Interstitial ordering on the pyrochlore lattice, with a hard core, V₃, V₃′ and V₅

The infinite pyrochlore lattice has sites (0,0,0), (1,1,0), (1,0,1), (0,1,1), repeated with periods (2,2,0), (2,0,2) and (0,2,2), with metric R² = x² + y² + z². Each site has an occupation n = 0 or 1, and H = Σ V nᵢnⱼ, counting each pair once, with couplings labelled by symmetry class. No two particles may form a pair of class 1 or 2. The particles model guest atoms in the octahedral sites of a spinel framework, ignoring any lower symmetry of the host.

class | R² | example | pairs per site
1 | 2 | (0,0,0) to (1,1,0) | 3
2 | 6 | (0,0,0) to (2,−1,1) | 6
3 | 8 | (0,0,0) to (−2,2,0), no site at its midpoint | 3
3′ | 8 | (0,0,0) to (2,2,0), a site at its midpoint | 3
5 | 14 | (0,0,0) to (3,2,1) | 12

Bound the least energy per site E₀ at each filling θ from 0 to close packing, for (V₃, V₃′, V₅) = (4, −4, 1), (3, −2, −1), (−10, 4, −3), (4, −3, −4), (3, 2, 1), (20, −19, 6), (20, −3, 7), (4, 1, 2) and (6, 1, 5).

With spatial averages θ = ⟨n⟩ and P = ⟨nᵢnⱼ⟩, the energy per site is E = 3V₃P₃ + 3V₃′P₃′ + 12V₅P₅. An inequality that holds in every state of a small cluster can be averaged over all the cluster's symmetry images. That makes it a linear constraint on these moments in any configuration, periodic or not. Below, a, b, c, … are the values on a cluster's sites, in order, and brackets give the classes of their pairs. Coexisting domains of two structures attain the chord between their points (θ, E). Kanamori's method proves a chord to be E₀ by writing E minus the chord as a sum of nonnegative terms.

For (4, −4, 1), E = 12P₃ − 12P₃′ + 12P₅. A search of periodic cells suggests these structures, with moments (θ, P₃, P₃′, P₅):
I: the empty lattice; (0, 0, 0, 0); E = 0
II: particles only where 5x + z ≡ 0, 2 mod 12 (24-site cell); (1/6, 1/18, 1/9, 0); E = −2/3
III: particles only where x + y − z ≡ 2 mod 4 (4-site cell); (1/4, 1/4, 1/4, 0); E = 0

On the regular tetrahedron a (0,0,0), b (2,2,0), c (2,0,2), d (0,2,2) [bc, bd, cd in class 3; ab, ac, ad in 3′], the integer N = b+c+d−a has ⟨N⟩ = 2θ and ⟨N²⟩ = 4θ + 6P₃ − 6P₃′, so N(N−1) ≥ 0 gives L₁ = θ + 3P₃ − 3P₃′ ≥ 0.
Chord I–II is exact, as E + 4θ = 4L₁ + 12P₅ ≥ 0.
On the equilateral triangle a (0,0,0), b (2,2,0), c (2,0,2) [bc in 3; ab, ac in 3′], (b+c−a)(b+c−a−1) ≥ 0 gives L₂ = θ + P₃ − 2P₃′ ≥ 0.
On a (1,1,0), b (2,2,0), c (1,0,1), d (3,2,1), e (2,0,2), f (3,1,2), g (0,3,3) [ab, ac, ad, ae, bc, bd, bf, ce, cf, de, df, ef excluded; af, be, cd in 3; ag, bg, cg, dg, eg, fg in 5], N = a+b+c+d+e+f+g has ⟨N⟩ = 7θ and ⟨N²⟩ = 7θ + 6P₃ + 12P₅, so (N−1)(N−2) ≥ 0 gives L₃ = 1 − 7θ + 3P₃ + 6P₅ ≥ 0.
Chord II–III is exact, as E − (8θ − 2) = 6L₂ + 2L₃ ≥ 0.
On a (0,−1,−1), b (0,0,0), c (−2,2,0), d (1,0,1) [ab, ad, bd excluded; bc in 3; ac, cd in 5], N = a+b−c+d has ⟨N⟩ = 2θ and ⟨N²⟩ = 4θ − 2P₃ − 4P₅, so N(N−1) ≥ 0 gives L₄ = θ − P₃ − 2P₅ ≥ 0.
Also 1/4 − θ = (1/4)L₃ + (3/4)L₄, so III is close-packed.

So at chemical potential μ the ground state has θ = 1/6 for −4 < μ < 8. A linear program at fixed θ also bounds E₀, starting from the range that the one-site moment leaves each term alone (Fréchet's inequalities). The table gives its bound at the θ of II and III as larger clusters are admitted, and the worst gap there, relative to |E| = 2/3 of II.

θ | 1/6 | 1/4 | gap
each term alone (Fréchet) | −2 | −3 | 450%
plus L on ≤ 3 sites | −1 | −3/2 | 225%
plus L on ≤ 4 sites | −2/3 | −1 | 150%
plus L on ≤ 7 sites | −2/3 | 0 | 0

For (3, −2, −1), E = 9P₃ − 6P₃′ − 12P₅. The candidates are:
I: θ = 0, E = 0
IV: particles only at (0,0,0), (2,2,0), (−1,3,0), (1,5,0), (1,−2,3), (−1,0,3), (2,1,3), (0,3,3), with periods (4,4,0), (4,−4,0), (2,0,6) (48-site cell); (1/6, 0, 1/18, 1/36); E = −2/3
III: θ = 1/4, E = 3/4

On a (0,0,0), b (2,2,0), c (3,2,1), d (2,0,2), e (3,1,2) [bc, be, cd, ce, de excluded; bd in 3; ab, ad in 3′; ac, ae in 5], N = b+c+d+e−a has ⟨N⟩ = 3θ and ⟨N²⟩ = 5θ + 2P₃ − 4P₃′ − 4P₅, so N(N−1) ≥ 0 gives L₅ = θ + P₃ − 2P₃′ − 2P₅ ≥ 0.
On the sites of L₃, N = a+b+c+d+e+f−g has ⟨N⟩ = 5θ and ⟨N²⟩ = 7θ + 6P₃ − 12P₅, so N(N−1) ≥ 0 gives L₆ = θ + 3P₃ − 6P₅ ≥ 0.
Chord I–IV is exact, as E + 4θ = 3L₅ + L₆ + 3P₃ ≥ 0.
On a (2,1,−1), b (1,2,−1), c (0,0,0), d (1,1,0), e (2,2,0), f (1,0,1), g (0,1,1) [ab, ac, ad, ae, af, bc, bd, be, bg, cd, cf, cg, de, df, dg, ef, eg, fg excluded; ag, bf, ce in 3′], N = a+b+c+d+e+f+g has ⟨N⟩ = 7θ and ⟨N²⟩ = 7θ + 6P₃′, so (N−1)(N−2) ≥ 0 gives L₇ = 1 − 7θ + 3P₃′ ≥ 0.
Chord IV–III is exact, as E − (17θ − 7/2) = (1/2)L₃ + (15/2)L₅ + 3L₇ ≥ 0.
So θ = 1/6 for −4 < μ < 17. At θ = 1/4 the linear program's bound, with Fréchet's inequalities always kept, drops from 3/4 to −3/4 without L₇. No other single L matters there.

For (−10, 4, −3), E = −30P₃ + 12P₃′ − 36P₅. The candidates are:
I: θ = 0, E = 0
V: particles only where x + y − z ≡ 2 mod 8 (8-site cell); (1/8, 1/8, 0, 0); E = −15/4
III: θ = 1/4, E = −9/2

Chord I–V is exact, as E + 30θ = 30L₄ + 12P₃′ + 24P₅ ≥ 0.
On a (1,2,−1), b (0,0,0), c (1,1,0), d (2,2,0), e (2,−1,1), f (1,0,1), g (0,1,1), k (2,0,2), l (−1,1,2), add these lines, whose means follow the arrows:
  −(a + b + c + e + f + g + l) → −7θ
  −dk → −P₃
  af + bk + cl + eg → 4P₃′
  ae + al + dl + el → 4P₅
Over 28 allowed states the least sum is −1, so L₈ = 1 − 7θ − P₃ + 4P₃′ + 4P₅ ≥ 0.
Chord V–III is exact, as E − (−6θ − 3) = 27L₄ + 3L₈ + 6P₅ ≥ 0.
So θ = 1/8 for −30 < μ < −6.

For (4, −3, −4), E = 12P₃ − 9P₃′ − 48P₅. The candidates are:
I: θ = 0, E = 0
VI: particles only where 3x + z ≡ 1 mod 8 (16-site cell); (1/8, 1/24, 0, 1/24); E = −3/2
IV: θ = 1/6, E = −11/6
III: θ = 1/4, E = 3/4

On a (1,1,0), b (3,3,0), c (1,0,1), d (0,1,1), e (2,0,2), f (0,2,2) [ac, ad, ae, af, cd, ce, cf, de, df excluded; ef in 3; ab in 3′; bc, bd, be, bf in 5], L₉ = ⟨ef(1−b) + b(1−a)(1−c)(1−d)(1−e)(1−f)⟩ = θ + P₃ − P₃′ − 4P₅ ≥ 0.
Chord I–VI is exact, as E + 12θ = 12L₉ + 3P₃′ ≥ 0.
On a (3,0,−1), b (2,1,−1), c (1,2,−1), d (3,−1,0), e (0,0,0), f (1,1,0), g (2,2,0), k (2,−1,1), l (1,0,1), m (0,1,1), o (1,−1,2), p (2,0,2), add:
  a + d − 2(b + e + f + g + k + l + m + p) → −14θ
  2(bk + gp) − (al + df) → 2P₃
  3(eg + ep) + 2(bm + km) → 10P₃′
  −(am + dm) − 3(ao + cd) → −8P₅
  2(bp + gk) − (ae + ap + de + dg) → 0, in a further class 4, with R² = 10
Over 50 allowed states the least sum is −2, so L₁₀ = 1 − 7θ + P₃ + 5P₃′ − 4P₅ ≥ 0.
Chord VI–IV is exact, as E − (−8θ − 1/2) = (23/2)L₉ + (1/2)L₁₀ ≥ 0.
On a (1,1,0), b (2,2,0), c (3,3,0), d (1,0,1), e (0,1,1), f (2,0,2), g (0,2,2), k (2,4,2), l (3,0,3), m (2,2,4), add:
  c + k + l + m → 4θ
  bg + fg → 2P₃
  −(ac + bk + dl + fm + gk + gm) → −6P₃′
  −(ak + al + bl + cd + ce + cf + cg + dm + ek + el + em + gl) → −12P₅
  cm + kl − (am + dk) → 0, in a further class 7, with R² = 18
Over 77 allowed states the least sum is 0, so L₁₁ = 2θ + P₃ − 3P₃′ − 6P₅ ≥ 0.
Chord IV–III is exact, as E − (31θ − 7) = L₃ + 6L₇ + 9L₁₁ ≥ 0.
So θ = 1/8 for −12 < μ < −8 and θ = 1/6 for −8 < μ < 31.

For (3, 2, 1), E = 9P₃ + 6P₃′ + 12P₅. The candidates are:
I: θ = 0, E = 0
VII: particles only at (0,0,0), (3,3,0), (3,0,3), (0,3,3), with periods (4,0,0), (2,6,0), (2,0,6) (36-site cell); (1/9, 0, 0, 0); E = 0
IV: θ = 1/6, E = 2/3
III: θ = 1/4, E = 15/4

Chord I–VII is exact, as E = 9P₃ + 6P₃′ + 12P₅ ≥ 0.
On a (2,1,−1), b (1,2,−1), c (0,0,0), d (1,1,0), e (2,2,0), f (3,3,0), g (1,0,1), k (0,1,1), l (3,2,1), m (2,3,1), o (2,0,2), p (3,1,2), r (0,2,2), s (1,3,2), add:
  −(c + f) − 2(a + b + d + e + g + k + l + m) → −18θ
  2(gl + km) → 4P₃
  2(ak + am + bg + bl) + ce + df → 10P₃′
  2(ar + as + bo + bp) + cl + cm + cp + cs + fg + fk + fo + fr → 16P₅
  2(gm + kl) − 2(os + pr) → 0, in class 4
Over 100 allowed states the least sum is −2, so L₁₂ = 1 − 9θ + 2P₃ + 5P₃′ + 8P₅ ≥ 0.
On the sites of L₁₂, add:
  −(c + f) − 2(a + b + d + e + g + k + l + m) → −18θ
  2(gl + km) + dp + ds + eo + er + or + ps → 10P₃
  2(ak + am + bg + bl) + ce + df − (co + cr + fp + fs) → 6P₃′
  2(ar + as + bo + bp + cl + cm + cp + cs + fg + fk + fo + fr) → 24P₅
  2(gm + kl) − 2(os + pr) → 0, in class 4
Over 100 allowed states the least sum is −2, so L₁₃ = 1 − 9θ + 5P₃ + 3P₃′ + 12P₅ ≥ 0.
Chord VII–IV is exact, as E − (12θ − 4/3) = L₁₂ + (1/3)L₁₃ + (16/3)P₃ ≥ 0.
Chord IV–III is exact, as E − (37θ − 11/2) = (5/2)L₃ + (3/2)L₅ + 3L₇ ≥ 0.
So θ = 1/9 for 0 < μ < 12 and θ = 1/6 for 12 < μ < 37.

For (20, −19, 6), E = 60P₃ − 57P₃′ + 72P₅. The candidates are:
I: θ = 0, E = 0
VIII: particles only at (0,0,0), (1,4,1), with periods (2,0,2), (2,4,−2), (−2,4,2) (16-site cell); (1/8, 0, 1/24, 0); E = −19/8
II: θ = 1/6, E = −3
III: θ = 1/4, E = 3/4

Chord I–VIII is exact, as E + 19θ = 19L₁ + 3P₃ + 72P₅ ≥ 0.
On a (0,0,0), b (1,1,0), c (2,2,0), d (3,3,0), e (1,0,1), f (0,1,1), g (3,2,1), k (2,3,1), l (2,0,2), m (3,1,2), o (0,2,2), p (1,3,2), r (3,0,3), s (2,1,3), t (1,2,3), add:
  −(a + d + r) − 3(f + k + o + p + s + t) → −21θ
  3(fk + fs + ks) + 2(bm + bp + cl + co + eg + et + gt + lo + mp) → 27P₃
  ao + dp + rt − 2(ac + al + bd + dm + er + gr) → −9P₃′
  3(ak + ap + as + at + df + do + ds + dt + fr + kr + or + pr) + ag + am + br + cr + de + dl → 42P₅
Over 147 allowed states the least sum is −3, so L₁₄ = 1 − 7θ + 9P₃ − 3P₃′ + 14P₅ ≥ 0.
Chord VIII–II is exact, as E − (−15θ − 1/2) = (37/2)L₁ + (1/2)L₁₄ + 65P₅ ≥ 0.
Chord II–III is exact, as E − (45θ − 21/2) = (57/2)L₂ + (21/2)L₃ + 9P₅ ≥ 0.
So θ = 1/8 for −19 < μ < −15 and θ = 1/6 for −15 < μ < 45.

For (20, −3, 7), E = 60P₃ − 9P₃′ + 84P₅. The candidates are:
I: θ = 0, E = 0
VIII: θ = 1/8, E = −3/8
IV: θ = 1/6, E = 11/6
III: θ = 1/4, E = 51/4

Chord I–VIII is exact, as E + 3θ = 3L₁ + 51P₃ + 84P₅ ≥ 0.
On the sites of L₁₄, add:
  −(b + c + e + g + l + m) − 2(a + d + r) − 4(o + p + t) − 6(f + k + s) → −42θ
  6(fk + fs + ks) + 4(bm + bp + cl + co + eg + et + gt + lo + mp) → 54P₃
  −3(ac + al + bd + dm + er + gr) → −18P₃′
  5(ak + ap + as + at + df + do + ds + dt + fr + kr + or + pr) + 2(ag + am + br + cr + de + dl) → 72P₅
  bs + cs + ek + fg + fm + kl − (bt + ct + ep + go + lp + mo) → 0, in class 4
Over 147 allowed states the least sum is −6, so L₁₅ = 1 − 7θ + 9P₃ − 3P₃′ + 12P₅ ≥ 0.
Chord VIII–IV is exact, as E − (53θ − 7) = 5L₁ + (9/2)L₁₃ + (5/2)L₁₅ ≥ 0.
Chord IV–III is exact, as E − (131θ − 20) = (37/2)L₃ + (3/2)L₇ + (9/2)L₁₁ ≥ 0.
So θ = 1/8 for −3 < μ < 53 and θ = 1/6 for 53 < μ < 131.

For (4, 1, 2), E = 12P₃ + 3P₃′ + 24P₅. The candidates are:
I: θ = 0, E = 0
VII: θ = 1/9, E = 0
VIII: θ = 1/8, E = 1/8
IV: θ = 1/6, E = 5/6
III: θ = 1/4, E = 15/4

Chord I–VII is exact, as E = 12P₃ + 3P₃′ + 24P₅ ≥ 0.
Chord VII–VIII is exact, as E − (9θ − 1) = L₁₃ + 7P₃ + 12P₅ ≥ 0.
Chord VIII–IV is exact, as E − (17θ − 2) = (3/2)L₁₃ + (1/2)L₁₅ ≥ 0.
Chord IV–III is exact, as E − (35θ − 5) = 4L₃ + L₇ ≥ 0.
So θ = 1/9 for 0 < μ < 9, θ = 1/8 for 9 < μ < 17 and θ = 1/6 for 17 < μ < 35.

For (6, 1, 5), E = 18P₃ + 3P₃′ + 60P₅. The candidates are:
I: θ = 0, E = 0
VII: θ = 1/9, E = 0
VIII: θ = 1/8, E = 1/8
II: θ = 1/6, E = 4/3
III: θ = 1/4, E = 21/4

Chord I–VII is exact, as E = 18P₃ + 3P₃′ + 60P₅ ≥ 0.
Chord VII–VIII is exact, as E − (9θ − 1) = L₁₃ + 13P₃ + 48P₅ ≥ 0.
On a (2,1,−1), b (1,2,−1), c (0,0,0), d (1,1,0), e (2,2,0), f (3,3,0), g (2,−1,1), k (1,0,1), l (0,1,1), m (−1,2,1), o (3,2,1), p (2,3,1), r (1,−1,2), s (2,0,2), t (−1,1,2), u (3,1,2), v (0,2,2), w (1,3,2), β (3,0,3), γ (2,1,3), ζ (1,2,3), η (0,3,3), add:
  −2(e + o + p + s + u + v + w + γ + ζ) − 4(c + f + β + η) − 6(d + k + l) → −52θ
  2(du + dw + es + ev + ko + kζ + lp + lγ + oζ + pγ + sv + uw) → 24P₃
  4(df + kβ + lη) → 12P₃′
  4(aw + bu + co + cp + cu + cw + cγ + cζ + dβ + dη + eβ + eη + fk + fl + fs + fv + gζ + kη + lβ + mγ + or + pt + sη + vβ) + 2(fγ + fζ + oη + pβ + uη + wβ) → 108P₅
  2(dγ + dζ + kp + kw + lo + lu) − 2(eγ + eζ + ov + ps + sw + uv) → 0, in class 4
  aβ + bη + fg + fm + rη + tβ − (aζ + bγ + gw + mu + ot + pr) → 0, in class 7
  2(cf + cβ + cη + fβ + fη + βη) − 4(at + br + gm) → 0, in a further class 7′, with R² = 18
Over 668 allowed states the least sum is −6, so L₁₆ = 3 − 26θ + 12P₃ + 6P₃′ + 54P₅ ≥ 0.
Chord VIII–II is exact, as E − (29θ − 7/2) = (4/5)L₁₅ + (9/10)L₁₆ + (9/5)P₅ ≥ 0.
On a (1,2,−1), b (0,0,0), c (1,1,0), d (2,2,0), e (3,3,0), f (1,0,1), g (0,1,1), k (3,2,1), l (2,3,1), m (1,−1,2), o (2,0,2), p (3,1,2), r (0,2,2), s (4,2,2), t (1,3,2), add:
  −2(b + c + d + e + f + g + k + l) → −16θ
  2(fk + gl) → 4P₃
  2(bd + ce) → 4P₃′
  2(bk + bl + bp + bt + ef + eg + eo + er) + ao + ap + fs + km → 20P₅
  2(fl + gk) − 2(ot + pr) → 0, in class 4
  2be − (am + as) → 0, in class 7′
Over 162 allowed states the least sum is −2, so L₁₇ = 1 − 8θ + 2P₃ + 2P₃′ + 10P₅ ≥ 0.
Chord II–III is exact, as E − (47θ − 13/2) = 5L₃ + (3/2)L₁₇ + 15P₅ ≥ 0.
So θ = 1/9 for 0 < μ < 9, θ = 1/8 for 9 < μ < 29 and θ = 1/6 for 29 < μ < 47.

The searches whose results were kept took 1 s, with candidate clusters and inequalities already listed.